The low levels of Li₂H₆¹¹⁺ as a piece of the face-centred cubic lattice

Nuclei 1–8, of charges 1, 1, 1, 3, 3, 1, 1, 1, are fixed at (0,0,1), (1,1,1), (1,2,0), (2,0,1), (2,2,1), (3,0,0), (3,1,1) and (4,2,1), in units of 0.8/√2. An electron in ℝ³, at distances r₁, …, r₈ from them, has H = −½Δ − 1/r₁ − 1/r₂ − 1/r₃ − 3/r₄ − 3/r₅ − 1/r₆ − 1/r₇ − 1/r₈ in atomic units. Which levels lie below −6.48, and in what order?

Bounds are rounded outwards (lower ones down, upper ones up). Gaps come from the printed bounds.

The point group C₂ makes the sites within {1,8}, {2,7}, {3,6} and {4,5} equivalent. Its 2 symmetry sectors are named here by a function that belongs to each, about the centroid, (s) being the invariant one. The second level of (s) is called 2(s). One s orbital on each of the 8 sites spans 4×(s) and 4×(x), and the 24 p orbitals span 12×(s) and 12×(x).

The table gives the distances Rᵢⱼ and, from their unrounded values, the potential of the other charges Zⱼ and ⟨H⟩ (rounded up) in each nucleus's own 1s orbital.
site | to 1 | to 2 | to 3 | to 4 | to 5 | to 6 | to 7 | to 8 | Σ Zⱼ/Rᵢⱼ | 1s energy
1 | 0 | 0.8 | 1.39 | 1.13 | 1.6 | 1.79 | 1.79 | 2.53 | 8.01 | −7.06
2 | 0.8 | 0 | 0.8 | 0.8 | 0.8 | 1.39 | 1.13 | 1.79 | 12.2 | −8.68
3 | 1.39 | 0.8 | 0 | 1.39 | 0.8 | 1.6 | 1.39 | 1.79 | 9.79 | −7.82
4 | 1.13 | 0.8 | 1.39 | 0 | 1.13 | 0.8 | 0.8 | 1.6 | 8.63 | −13.0

By Birman–Schwinger, the levels below −(3.6)²/2 are as many as the eigenvalues above 3.6 of Σ ZᵢPᵢₙ/n, where Zᵢ is site i's charge and Pᵢₙ projects on its shell n of Sturmians (hydrogen orbitals with exponent 3.6) in the inner product of −½Δ + 6.48. Past shell N, replacing 1/n by 0 can only lower that count, and by 1/(N+1) only raise it. The larger count is finite once 12/(N+1) < 3.6, from N = 3 on. Interval arithmetic gives these numbers of levels in each sector, and of states in all:
N | (s) | (x) | states | time
2 | ≥1 | ≥0 | ≥1 | 10 ms
3 | 2–7 | 2–7 | 4–14 | 40 ms
4 | 2–5 | 2–4 | 4–9 | 60 ms
6 | 5 | 2–3 | 7–8 | 0.2 s
8 | 5 | 3 | 8 | 1.3 s
So exactly 8 states, not counting spin, lie below −6.48.

Moving the exponent from 3.6 until a count changes encloses each level E.
level | N=4 (0.6 s) | N=6 (1.1 s) | N=8 (4.9 s) | functions | last gap/(−E)
1(s) | [−14.6, −13.1] | [−14.26, −13.91] | [−14.19, −14.03] | 816 | 1%
2(s) | [−9.09, −7.89] | [−8.75, −8.59] | [−8.719, −8.675] | 816 | 0.5%
3(s) | [−8.61, −6.22] | [−8.08, −7.41] | [−7.95, −7.71] | 816 | 3%
4(s) | [−7.59, −5.73] | [−7.37, −7.15] | [−7.340, −7.295] | 816 | 0.6%
5(s) | [−7.34, −5.46] | [−7.07, −6.79] | [−7.030, −6.969] | 816 | 0.9%
1(x) | [−13.1, −10.3] | [−12.40, −11.71] | [−12.26, −11.97] | 816 | 2%
2(x) | [−9.92, −8.73] | [−9.78, −9.64] | [−9.762, −9.732] | 816 | 0.3%
3(x) | [−7.34, −5.13] | [−6.82, −6.42] | [−6.74, −6.61] | 816 | 2%
Of 15 pairs of levels in different sectors, these columns order 10, 14 and 15. N = 8 proves 1(s) < 1(x) < 2(x) < 2(s) < 3(s) < 4(s) < 5(s) < 3(x).

The first excitation, to 1(x), costs between 1.77 and 2.22.

With all lengths times 0.5, N = 8 gives 1(s) in [−22.908, −22.854], 1(x) in [−15.69, −15.57], 2(x) in [−13.898, −13.878], 2(s) in [−12.202, −12.185], 3(s) in [−9.960, −9.912], 4(s) in [−8.396, −8.357], 5(s) in [−8.067, −8.028] and 3(x) in [−7.56, −7.52]. So these levels have the same order at both sizes.